Barta's bound for the XXZ model on a polyhedron of 2 triangles, 3 quadrilaterals and 6 pentagons

For 15 spins 1/2, H = Σ (−SᵢˣSⱼˣ − SᵢʸSⱼʸ + 0.5 SᵢᶻSⱼᶻ) over 24 bonds: the path 1–2–…–15, 1–6, 1–14, 2–4, 3–15, 5–12, 6–11, 7–14, 8–10, 9–13, 12–15. Bound the lowest energy E with total Sᶻ = 1/2, and the step from E to the lowest energy with Sᶻ = 3/2.

Bounds are rounded outwards (lower ones down, upper ones up) unless marked “about”, and the stars' minima are rounded down. Errors and the step's range come from the printed bounds.

Every exchange element is −1/2, though the graph has odd loops, so E ≥ min Hψ/ψ for any ψ > 0 on the 6435 configurations with 7 spins down. If a counts antiparallel bonds, ψ = 1 has Hψ/ψ = 3 − 0.75a. As a is at most 20 and averages 24×2×7×8/(15×14) = 64/5, −12 ≤ E ≤ −6.600.

Take ψ = tᵃ with t = 1.2. Exchanging an antiparallel bond's spins adds −½t^(the change in a) to the diagonal energy. The worst configuration at each a:
a | configurations | down spins of the worst | Hψ/ψ
20 | 9 | {2,3,6,8,9,12,14} | −2 − ½(4 + 4t⁻² + 4t⁻³ + 8t⁻⁵) ≥ −8.154
19 | 24 | {1,3,5,7,9,11,13} | −1.75 − ½(3 + 2t⁻¹ + 6t⁻² + 4t⁻³ + 4t⁻⁵) ≥ −8.128
18 | 87 | {1,3,5,7,10,12,13} | −1.5 − ½(2t + 2 + 2t⁻¹ + 8t⁻² + 4t⁻³) ≥ −8.469
17 | 228 | {2,3,6,7,10,12,13} | −1.25 − ½(2t + 6 + 4t⁻¹ + 2t⁻² + 2t⁻³ + t⁻⁴) ≥ −8.631
16 | 372 | {2,3,5,6,7,10,13} | −1 − ½(t² + 4t + 2 + 2t⁻¹ + 7t⁻²) ≥ −8.384
15 | 768 | {2,3,6,7,8,12,13} | −0.75 − ½(t³ + t² + t + 6 + 6t⁻¹) ≥ −8.434
14 | 1020 | {2,3,6,7,9,11,13} | −0.5 − ½(t³ + t² + 5t + 7) ≥ −8.584
13 | 1044 | {2,3,6,7,11,12,13} | −0.25 − ½(t⁴ + 2t² + 6t + 4) ≥ −8.327
12 | 1077 | {3…7,9,13} | −½(3t³ + 3t² + 3t + 3) ≥ −8.052
11 | 732 | {1,2,5,6,9,12,13} | 0.25 − ½(4t³ + 4t² + 2t + 1) ≥ −7.786
10 | 567 | {3…9} | 0.5 − ½(2t⁵ + 2t³ + 4t² + 2) ≥ −7.597
9 | 336 | {1,2,5,6,11,12,13} | 0.75 − ½(2t⁵ + t⁴ + t³ + 3t² + t + 1) ≥ −6.900
8 | 117 | {2…8} | 1 − ½(2t⁵ + t⁴ + t³ + 3t² + t) ≥ −6.150
7 | 36 | {1,2,3,4,8,9,10} | 1.25 − ½(5t⁴ + 2t³) ≥ −5.662
6 | 18 | {1…7} | 1.5 − ½(2t⁵ + t⁴ + t³ + t² + t) ≥ −4.210
So E ≥ −8.631. Raising t worsens the row a = 14, and lowering it a = 17. Numerically, those values of a hold 16% and 16% of the true state's weight.

For comparison, a star of d bonds with Sᶻ = m has its lowest level at −Δ/4 − ½√((d+1)²/4 + (Δ² − 1)m²) if |m| ≤ (d − 1)/2, where Δ = 0.5 is the zz coupling. Its polarized states, at Δd/4, lie higher. H is half the sum of the stars of 3 and 4 bonds around every site, with the minima −0.125 − 4/4 and −0.125 − ½√(2.5² − 0.75×0.5²), so E ≥ ½(−12×1.125 − 3×1.357) = −8.7855.

The eigenvector certifies −7.68417 ≤ E ≤ −7.68416. Barta's and Rayleigh's bounds, each optimized, with parameters counted after symmetry and errors relative to that upper end:
  tᵃ (1 parameter): −8.613 (12%) and −7.569 (1.5%)
  a factor per bond and site (5 parameters): −8.462 (10%) and −7.612 (0.94%)
  + pairs at distance 2 (11 parameters, 0.1 s): −7.977 (3.8%) and −7.672 (0.16%)
  + all pairs (14 parameters, 0.1 s): −7.934 (3.3%) and −7.6755 (0.11%)
Rayleigh's best t is about 1.271, and at its unrounded value Barta's bound is about −9.1.

With 6 spins down, such functions give [−7.545, −7.262]. So by them alone the step lies between −7.545 + 7.6755 = 0.1305 and −7.262 + 7.934 = 0.672. That sector's eigenvector certifies [−7.27322, −7.27321], and the two eigenvectors narrow the difference to [0.41094, 0.41096].